Density-matrix conditions for a 12-site piece of the triangular lattice in the Hubbard model

The sites, with one orbital each, lie on a triangular grid:

 1   2   3   4   5
   6   7       8   9  10
    11              12

The 18 nearest-neighbour bonds are 1–2–3–4–5, 6–7, 8–9–10, 1–6, 2–6, 2–7, 3–7, 4–8, 5–8, 5–9, 6–11, 7–11, 9–12 and 10–12. The Hamiltonian is H = −t Σ hᵢⱼ + U Σ nᵢ↑nᵢ↓, where hᵢⱼ = Σσ (c†ᵢσ cⱼσ + h.c.) hops along a bond. Here t = 1 and U = 8, so energies are in units of t.

We bound E₀, the lowest energy of this finite lattice model with six electrons and any spin, by minimizing ⟨H⟩ under conditions that every two-electron density matrix obeys. The dual solutions are verified in interval arithmetic.

Bounds are rounded outwards (lower ones down, upper ones up). Gaps, gains and their percentages come from the printed numbers, and those marked ≤ are rounded up.

The one-electron levels are −3.292, −2.851, −1.624, −0.728, −0.618, 0.492, 1 (twice), 1.325, 1.599, 1.618 and 2.077, so six free electrons close a shell below a gap of 0.896. The best determinant found, which breaks spin symmetry with |n↑ − n↓| up to 0.64, gives E₀ ≤ −10.115 and a Lanczos vector of spin 0 over 48,400 determinants gives E₀ ≤ −12.251, a correlation energy of 2.136.

Averaged over spin rotations and the eight permutations of the sites that preserve H, the one- and two-electron density matrices have 1767 distinct entries, which fix ⟨H⟩ and are tied by ⟨Σnᵢ⟩ = 6 and ⟨c†c(Σnᵢ − 6)⟩ = 0. Condition D asks for ⟨A†A⟩ ≥ 0 for every combination A of products cc, which gives blocks of 78 singlet and 66 triplet pairs. Alone, it lets all 15 electron pairs take the ground state of two electrons with the one-body terms divided by 5. That energy is at least −1.2328 for a singlet and −1.2286 for a triplet, so E₀ ≥ 15×(−1.2328) = −18.4920. This puts 4.06 electrons in one orbital.

Q does the same for c†c†, and G for c†c less a constant, with 144 charge and 144 spin operators. T1 and T2 ask for ⟨A†A + AA†⟩ ≥ 0 with A made of ccc or of c†cc, in which three-electron terms cancel. Here their terms lie on at most two sites or on one of the 26 connected triples. Symmetry splits the blocks further.

conditions | largest block | seconds | E₀ ≥ | gap/correlation energy
DQ | 41 | 3.3 | −14.194 | 91%
DG | 70 | 5.5 | −12.662 | 19%
DQG | 70 | 4.3 | −12.554 | 14%
DQG + T1 | 86 | 4.9 | −12.535 | 13%
DQG + T2 terms within a bond | 70 | 4.4 | −12.545 | 14%
DQG + T2 terms on any two sites | 194 | 5.7 | −12.501 | 12%
DQG + T1 + T2 | 266 | 13 | −12.377 | 5.9%

The optima found violate the missing conditions by these lowest eigenvalues, for A with a unit vector of coefficients over distinct products of spin orbitals.

optimum | Q (singlet, triplet) | G (charge, spin) | T1 (spin ½, 3/2) | T2 (spin ½, 3/2)
D | −2.0, −2.0 | −5.5, −8.1 | −1.7, −0.55 | −3.5, −3.3
DQ | imposed | −0.13, −0.28 | −0.046, −0.022 | −0.26, −0.26
DG | −0.071, ≥ 0 | imposed | −0.048, ≥ 0 | −0.041, −0.014
DQG | imposed | imposed | −0.0099, ≥ 0 | −0.020, −0.0078
DQG + T1 | imposed | imposed | imposed | −0.018, −0.0088

A most violated T2 operator at the DQG optimum has 3%, 66% and 31% of its weight on one, two and three sites. Of the 0.177 that T1 and T2 gain together, T1 alone brings 11% and T2 within bonds 5%. Taking one block out of DQG lowers its unrounded bound by 4.435 for D's singlets, 0.626 for G's spin block, 0.108 for Q's singlets, 0.063 for G's charge block and 0.035 for D's triplets, and by under 0.001 for Q's triplets. Some of the uncertified optimal moments compare with the symmetry-averaged trial state's as follows.

moment | DQ | DQG | all five | trial state
⟨n₁⟩ | 0.255 | 0.341 | 0.330 | 0.298
⟨n₂⟩ | 0.485 | 0.471 | 0.463 | 0.454
⟨n₃⟩ | 0.460 | 0.527 | 0.515 | 0.497
⟨n₄⟩ | 0.602 | 0.575 | 0.575 | 0.587
⟨n₅⟩ | 0.567 | 0.532 | 0.540 | 0.546
⟨n₁↑n₁↓⟩ | 0.000 | 0.002 | 0.003 | 0.003
⟨n₂↑n₂↓⟩ | 0.001 | 0.012 | 0.014 | 0.014
⟨n₃↑n₃↓⟩ | 0.001 | 0.005 | 0.007 | 0.009
⟨n₄↑n₄↓⟩ | 0.005 | 0.015 | 0.019 | 0.021
⟨n₅↑n₅↓⟩ | 0.003 | 0.013 | 0.016 | 0.018
⟨h₁₂⟩ | 0.606 | 0.637 | 0.622 | 0.606
⟨h₁₆⟩ | 0.693 | 0.710 | 0.709 | 0.709
⟨h₂₃⟩ | 0.617 | 0.607 | 0.592 | 0.561
⟨h₂₆⟩ | 0.847 | 0.771 | 0.780 | 0.790
⟨h₂₇⟩ | 0.884 | 0.796 | 0.811 | 0.825
⟨S₁·S₂⟩ | −0.034 | −0.038 | −0.037 | −0.033
⟨S₁·S₆⟩ | −0.069 | −0.058 | −0.061 | −0.061
⟨S₂·S₃⟩ | −0.062 | −0.047 | −0.045 | −0.041
⟨S₂·S₆⟩ | −0.176 | −0.093 | −0.091 | −0.092
natural occupation 2 | 1.947 | 1.862 | 1.852 | 1.827
natural occupation 3 | 1.740 | 1.507 | 1.598 | 1.725
natural occupation 4 | 0.061 | 0.200 | 0.173 | 0.149
natural occupation 5 | 0.053 | 0.159 | 0.120 | 0.100

As the electron number N varies, the first three rungs give these lower bounds.

N | best determinant | trial spin | E₀ ≤ | DQ | DG | DQG | last gap/correlation energy
2 | −6.14583 | 0 | −6.20206 | −6.20207 | −6.20207 | −6.20207 | ≤0.02%
3 | −8.006 | 1/2 | −8.657 | −8.873 | −8.706 | −8.672 | 2.3%
4 | −9.637 | 0 | −10.778 | −11.415 | −10.804 | −10.798 | 1.8%
5 | −10.182 | 1/2 | −11.784 | −13.010 | −11.998 | −11.944 | 10%
6 | −10.115 | 0 | −12.251 | −14.194 | −12.662 | −12.554 | 14%
7 | −9.891 | 1/2 | −12.278 | −14.874 | −12.973 | −12.827 | 23%
8 | −9.356 | 1 | −12.062 | −15.321 | −12.974 | −12.790 | 27%